The order of the low levels of LiH₅⁶⁺ (line, R = 1.5 bohr)

Two electrons move in the continuum around fixed nuclei: H(1), H(2), Li, H(3), H(4) and H(5) lie on a line in that order, with spacing R, where R = 1.5. In atomic units Ĥ = h₁ + h₂ + 1/r₁₂, with h = −∇²/2 − 1/r_H(1) − 1/r_H(2) − 3/r_Li − 1/r_H(3) − 1/r_H(4) − 1/r_H(5). Energies omit the nuclear repulsion, 3·1/1.5 + 2·3/1.5 + 2·1/3 + 2·3/3 + 2·1/4.5 + 3/4.5 + 2·1/6 + 1/7.5 ≈ 10.244. The point group is C∞v, of whose rotations about the z axis only multiples of 45° are used to sort the states. Levels are numbered 1¹Σ⁺, 2¹Σ⁺, … in each sector. How much of their order can be proved?

Bounds are rounded outwards (lower ones down, upper ones up). Gaps come from the printed numbers.

The states of h below −1.44 are counted by the eigenvalues above 1 of its Birman–Schwinger kernel. Expanding that in 3036 Sturmians, with a bound on the rest, shows that eigenvalue number 25 is at most 0.994, so there are only 24: 10×σ + 5×π + 2×δ. Gaussian orbitals |i⟩ approximate those, and 4×σ + π more allow for correlation. Bounds on their residuals prove h ≥ Σ eᵢ|i⟩⟨i| − 1.44(1 − P), where P projects on all 30. These are the main ones used below, with their radius about the centre of charge, their mean inverse distance from each kind of centre (which shows where they sit) and their e:

orbital | √⟨r²⟩ | ⟨1/r_H(1)⟩ | ⟨1/r_H(2)⟩ | ⟨1/r_Li⟩ | ⟨1/r_H(3)⟩ | ⟨1/r_H(4)⟩ | ⟨1/r_H(5)⟩ | e
1σ | 0.804 | 0.33 | 0.67 | 3.00 | 0.67 | 0.33 | 0.22 | −6.739
2σ | 1.56 | 0.32 | 0.64 | 0.76 | 1.14 | 0.55 | 0.29 | −3.776
3σ | 2.15 | 0.52 | 1.08 | 0.78 | 0.59 | 0.40 | 0.23 | −3.471
1π | 1.59 | 0.32 | 0.54 | 0.87 | 0.57 | 0.33 | 0.22 | −3.047
4σ | 2.7 | 0.21 | 0.29 | 0.50 | 0.63 | 1.09 | 0.67 | −2.883
5σ | 2.8 | 0.82 | 0.63 | 0.62 | 0.38 | 0.24 | 0.18 | −2.518

Without repulsion a configuration has its bare energy, the sum of its e. A state with an electron outside P is only known to lie above −6.739 − 1.44 = −8.179, a ceiling on every bound from these orbitals. Bazley's projection restores part of the repulsion: by Cauchy–Schwarz, 1/r₁₂ is at least the operator that is (Q r₁₂ Q)⁻¹ on a set Q of configurations and 0 elsewhere, so that replacement lowers every level. Here Q holds all 900 products, and the true Ĥ in the same space gives upper bounds (190 s). Each gap is relative to the level's distance below the one-electron ion at −6.726.

level | leading configuration (uncertified) | its bare energy | lower | upper | gap
1¹Σ⁺ | (1σ)² 96% | −6.739 − 6.739 = −13.478 | −11.910 | −11.727 | 3.7%
1³Σ⁺ | 1σ 2σ 92% | −6.739 − 3.776 = −10.515 | −9.896 | −9.868 | 0.89%
2¹Σ⁺ | 1σ 2σ 88% | −6.739 − 3.776 = −10.515 | −9.851 | −9.807 | 1.4%
2³Σ⁺ | 1σ 3σ 93% | −6.739 − 3.471 = −10.210 | −9.635 | −9.609 | 0.90%
3¹Σ⁺ | 1σ 3σ 85% | −6.739 − 3.471 = −10.210 | −9.572 | −9.524 | 1.7%
3³Σ⁺ | 1σ 4σ 91% | −6.739 − 2.883 = −9.622 | −9.215 | −9.187 | 1.1%
4¹Σ⁺ | 1σ 4σ 80% | −6.739 − 2.883 = −9.622 | −9.173 | −9.124 | 2.0%
1³Π | 1σ 1π 95% | −6.739 − 3.047 = −9.786 | −9.088 | −9.055 | 1.4%
1¹Π | 1σ 1π 91% | −6.739 − 3.047 = −9.786 | −9.028 | −8.975 | 2.4%
4³Σ⁺ | 1σ 5σ 92% | −6.739 − 2.518 = −9.257 | −8.775 | −8.748 | 1.3%
5¹Σ⁺ | 1σ 5σ 84% | −6.739 − 2.518 = −9.257 | −8.726 | −8.673 | 2.7%

The same calculation puts every other level at −8.614 or above, so exactly 5·1 + 1·2 + 4·3 + 1·6 = 25 states lie lower, counting each level's spin and spatial degeneracy. The proved order is 1¹Σ⁺ < 1³Σ⁺ < 2¹Σ⁺ < 2³Σ⁺ < 3¹Σ⁺ < 3³Σ⁺ < 4¹Σ⁺ < 1³Π < 1¹Π < 4³Σ⁺ < 5¹Σ⁺. Repulsion puts 4¹Σ⁺ below 1¹Π, although 1σ 4σ starts 0.164 above 1σ 1π.

Separate Temple–Lehmann bounds with correlated Gaussians narrow 1¹Σ⁺ to [−11.7403695, −11.7403517], 1³Σ⁺ to [−9.87310, −9.87064] and 1³Π to [−9.06211, −9.05877].

Where one configuration makes up at least half of both a triplet and a singlet of the same symmetry, the best of these enclosures test Hund's rule. The means are those of the pure configuration in each spin:

configuration | levels | ⟨r₁₂⟩ | ⟨1/r₁₂⟩ | singlet − triplet | lower level
1σ 2σ | 1³Σ⁺, 2¹Σ⁺ | 1.73, 1.63 | 0.684, 0.792 | [0.01964, 0.06610] | triplet
1σ 3σ | 2³Σ⁺, 3¹Σ⁺ | 1.90, 1.86 | 0.611, 0.739 | [0.037, 0.111] | triplet
1σ 4σ | 3³Σ⁺, 4¹Σ⁺ | 2.98, 2.96 | 0.424, 0.486 | [0.014, 0.091] | triplet
1σ 1π | 1³Π, 1¹Π | 1.55, 1.44 | 0.767, 0.908 | [0.03077, 0.08711] | triplet
1σ 5σ | 4³Σ⁺, 5¹Σ⁺ | 2.36, 2.34 | 0.518, 0.592 | [0.022, 0.102] | triplet